Ground-state bootstrap of a double well coupled to two harmonic modes

On the whole of ℝ³, with ħ = 1, H = ½(p_x² + p_y² + p_z²) + V and
  V = (x² − 1)² + 0.5(y − x²)² + 2(z − x)².
Bound the ground energy E₀ on both sides.

Bounds, including derived ones, are rounded outwards (lower ones down, upper ones up). Widths and growth factors come from the printed numbers, and keep two significant digits.

Expanded, V = 1.5x⁴ − x²y − 4xz + 0.5y² + 2z² + 1. The ground state is invariant under (x, z) → (−x, −z). The partial derivatives of V are
  V_x = 6x³ − 2xy − 4z
  V_y = −x² + y
  V_z = −4x + 4z
Stationarity, ⟨[H, O]⟩ = 0, gives
  O = xp_x: ⟨p_x²⟩ = 6⟨x⁴⟩ − 2⟨x²y⟩ − 4⟨xz⟩
  O = yp_y: ⟨p_y²⟩ = −⟨x²y⟩ + ⟨y²⟩
  O = zp_z: ⟨p_z²⟩ = −4⟨xz⟩ + 4⟨z²⟩
  O = p_y: −⟨x²⟩ + ⟨y⟩ = 0
  O = xp_z − zp_x: −6⟨x³z⟩ + 2⟨xyz⟩ − 4⟨x²⟩ + 4⟨xz⟩ + 4⟨z²⟩ = 0
So E₀ = ⟨ε⟩, with ε = 4.5x⁴ − 2.5x²y − 8xz + y² + 4z² + 1.

Every state has ⟨O†O⟩ ≥ 0, and the ground state also has ⟨O†[H, O]⟩ ≥ 0, as O cannot lower its energy. For O = ∂_x + W, with a polynomial W, these are ⟨P⟩ ≥ 0 and ⟨N⟩ ≥ 0, where
  P = xV_x + W² − W_x, N = ½V_xx − 2WV_x + 0.5|∇W|², and likewise in the other variables.

From below:
  O = ∂_x + 1.6x − 1.3z: P₁ = 6x⁴ − 2x²y + 2.56x² − 8.16xz + 1.69z² − 1.6
  O = ∂_y + y − x²: P₂ = x⁴ − 3x²y + 2y² − 1
  O = ∂_z − 1.3x + 1.5z: P₃ = 1.69x² − 7.9xz + 6.25z² − 1.5
  ε − 0.5P₁ − 0.5P₂ − 0.5P₃ = x⁴ − 2.125x² + 0.03xz + 0.03z² + 3.05
This equals 1.88 + Σ vᵀGv, where the positive pivots of G's Gaussian elimination show that it is a sum of squares:
  v = (x², 1), G = [1, −1.0675; −1.0675, 1.17], pivots ≈ 1.0, 0.030
  v = (z, x), G = [0.03, 0.015; 0.015, 0.01], pivots ≈ 0.030, 0.0025
Hence E₀ ≥ 1.88.

Give weight 1 to x and weight 2 to y, z and each momentum. Both conditions, for all O up to a total weight, and stationarity, for products of two such O, form a semidefinite program in the moments. Its least and greatest ⟨H⟩ bound E₀, and its duals are checked exactly. The width between the bounds is relative to the zero-point energy, E₀ − min V ≈ 2.79.

constraints | free moments | lower | upper | width | seconds
⟨V⟩ with position moments only | 7 | 0 | none | — | 0.01
weight 2, without ⟨O†[H, O]⟩ ≥ 0 | 6 | 1.98 | none | — | 0.02
weight 2 (8 operators) | 6 | 1.98 | 3.04 | 0.38 | 0.04
weight 3 (14 operators) | 15 | 2.745 | 2.99 | 0.088 | 0.06
weight 4 (35 operators) | 33 | 2.79428 | 2.79522 | 3.4×10⁻⁴ | 0.3
weight 5 (56 operators) | 71 | 2.794491 | 2.794522 | 1.1×10⁻⁵ | 1
weight 6 (112 operators) | 117 | 2.79450220 | 2.79450226 | 2.2×10⁻⁸ | 10

Trial states give E₀ ≤ 3.21 (Hartree product) and E₀ ≤ 2.79450300 (24 oscillator states a variable). The bootstrap's upper bound passes the first at weight 2.

With constraints left out at weight 4, each bound's distance from the opposite end of the best interval, [2.79450220, 2.79450226], grows by the factor in brackets:

restriction | lower | upper
momenta appear in no product | 2.715 (×360) | 3.03 (×330)
no product of two momenta | 2.7908 (×17) | 2.848 (×75)
no O above weight 2 mixes variables | 2.755 (×180) | 2.95 (×220)
⟨O†[H, O]⟩ ≥ 0 only to weight 3, stationarity kept | 2.766 (×130) | 2.99 (×270)
no O of weight 4 acts on z | 2.7917 (×13) | 2.835 (×56)

The same constraints bound other means. The further columns are uncertified.

mean of | certified at weight 4 | a loose optimum at weight 2, without ⟨O†[H, O]⟩ ≥ 0 | Hartree product state
y | [0.4851, 0.4867] | 1.03 | 0.47
x² | [0.4851, 0.4867] | 1.03 | 0.47
y² | [0.7903, 0.7916] | 1.57 | 0.72
z² | [0.5551, 0.5569] | 1.06 | 0.51
x²y² | [0.4842, 0.4863] | not fixed | 0.34
y²z² | [0.5204, 0.5227] | not fixed | 0.37
xz | [0.3481, 0.3498] | 0.87 | 0.26
x⁴ | [0.5247, 0.5268] | 1.07 | 0.46
p_x² | [1.1217, 1.1245] | 0.79 | 1.28

The covariance of x² and y² is in [0.0989, 0.1030], so they are correlated. O = x + 0.96z + 0.26xy − 0.17x³ has zero mean, ⟨O[H, O]⟩ ≤ 0.9089 and ⟨O²⟩ ≥ 1.6758, so E₁ − E₀ ≤ 0.543 (diagonalization gives 0.516). The harmonic approximation min V + ½Σω, with min V ≈ 0 and ω ≈ 0.79, 1.72, 4.18, gives 3.345, which is provably too high.